A screened interlayer exciton

For layers 1 apart with screening length r₀ = 1, the attraction is modelled as v = ∫₀^∞ e^(−t) dt/√(r² + 1 + t²). In excitonic units the relative motion in the continuum plane has H = −½∇² + V, with V = −v. Enclose E, the lowest level with angular momentum m = 1.

Bounds are rounded outwards (lower ones down, upper ones up), and coefficients so as to lower each tangent and raise the parabola. Gaps and percentages come from the printed numbers.

On radial functions, with measure r dr, H = −½(d²/dr² + (1/r)d/dr) + 0.5/r² + V. Near 0, v ≈ 0.7546, and far out v ≈ 1/r − 1.5/r³. Since V ≥ −1/r, the Coulomb level with no nodes, n = 3/2, gives E ≥ −1²/(2·1.5²) = −2/9. V is convex in 1/r, so it lies above its tangent at r = 3.2, −0.0488 − 0.7421/r. Hence E ≥ −0.0488 − 0.7421²/(2·1.5²) ≥ −0.1712. V is concave in r², so it lies below the parabola −0.2917 + 0.004106r² that touches at r = 4.7. Its frequency is ω = √0.008212, so E ≤ −0.2917 + 2ω ≤ −0.1104.

The positive function ψ = r (r + 0.83)^(0.4648) exp(−0.56r) has
  Hψ/ψ = V − 0.1568 + 1.100288/(r + 0.83) + 0.12438048/(r + 0.83)².
Interval arithmetic shows that this exceeds −0.158 everywhere, so by Barta's theorem E does too.
Some values, each from the unrounded v:
r | r·v | V | tangent | parabola | Hψ/ψ
0.1 | 0.0752 | −0.752 | −7.47 | −0.292 | 0.418
0.4 | 0.286 | −0.715 | −1.90 | −0.291 | 0.105
1 | 0.583 | −0.583 | −0.791 | −0.288 | −0.101
2 | 0.802 | −0.401 | −0.420 | −0.275 | −0.153
3 | 0.888 | −0.296 | −0.296 | −0.255 | −0.157
4 | 0.928 | −0.232 | −0.234 | −0.226 | −0.156
6 | 0.964 | −0.161 | −0.172 | −0.144 | −0.154
10 | 0.986 | −0.0986 | −0.123 | 0.119 | −0.153
20 | 0.996 | −0.0498 | −0.0859 | 1.35 | −0.154

Temple's E ≥ ⟨H⟩ − variance/(ρ − ⟨H⟩) needs a floor ρ under all but one level of m = 1. The tangent at r = 6.7, with n = 5/2, gives −0.008 − 0.9173²/(2·2.5²) ≥ −0.0754. That is used as ρ. The trial φ = r (1 + 0.66r)exp(−0.66r) has Hφ = r (0.8712 − 0.143748r)exp(−0.66r) + Vφ, so ⟨H⟩ ≈ 0.1089 − 0.2615 = −0.1526, the first term being kinetic, with variance 4.19e-5. Subtracting 4.19e-5/0.0772 gives E ≥ −0.1532.

Lehmann's and Ritz's bounds from r (1 + αr)exp(−αr), with a geometric sequence of α chosen afresh in each row. The moments (uncertified) are Ritz's, and the variance is that of the mixture with the highest Temple bound. Gaps are relative to the binding at the best upper bound.
functions | first α | ratio | ⟨r⟩ | ⟨v⟩ | variance | lower | upper | gap/binding | seconds, given the α
1 | 0.66 | – | 4.09 | 0.262 | 4.2e-5 | −0.15317 | −0.15262 | 0.0036 | 0.006
2 | 0.54 | 1.3 | 4.29 | 0.253 | 9.0e-6 | −0.15305 | −0.15292 | 8.5e-4 | 0.007
3 | 0.63 | 2 | 4.24 | 0.255 | 4.1e-6 | −0.152954 | −0.152901 | 3.5e-4 | 0.008
5 | 0.6 | 1.5 | 4.29 | 0.253 | 5.7e-8 | −0.15292938 | −0.15292873 | 4.3e-6 | 0.01
8 | 0.5 | 1.2 | 4.29 | 0.253 | 2.6e-9 | −0.152929101 | −0.152929069 | 2.1e-7 | 0.02

So −0.152929101 ≤ E ≤ −0.152929069. Half of the variance comes from r < 6.0 with one function, and from r < 0.55 with 8. Relative to the binding energy, the earlier lower bounds fall short of the best upper one by 45% (Coulomb), 12% (tangent) and 3.3% (Barta).

Varying r₀:
r₀ | tangent | parabola | lower | upper
0.35 | −0.1888 | −0.1169 | −0.16946 | −0.16945
0.7 | −0.1796 | −0.1137 | −0.16071 | −0.16070
1 | −0.1712 | −0.1104 | −0.15293 | −0.15292
1.4 | −0.1604 | −0.1058 | −0.14336 | −0.14335
2.8 | −0.1316 | −0.0914 | −0.11806 | −0.11805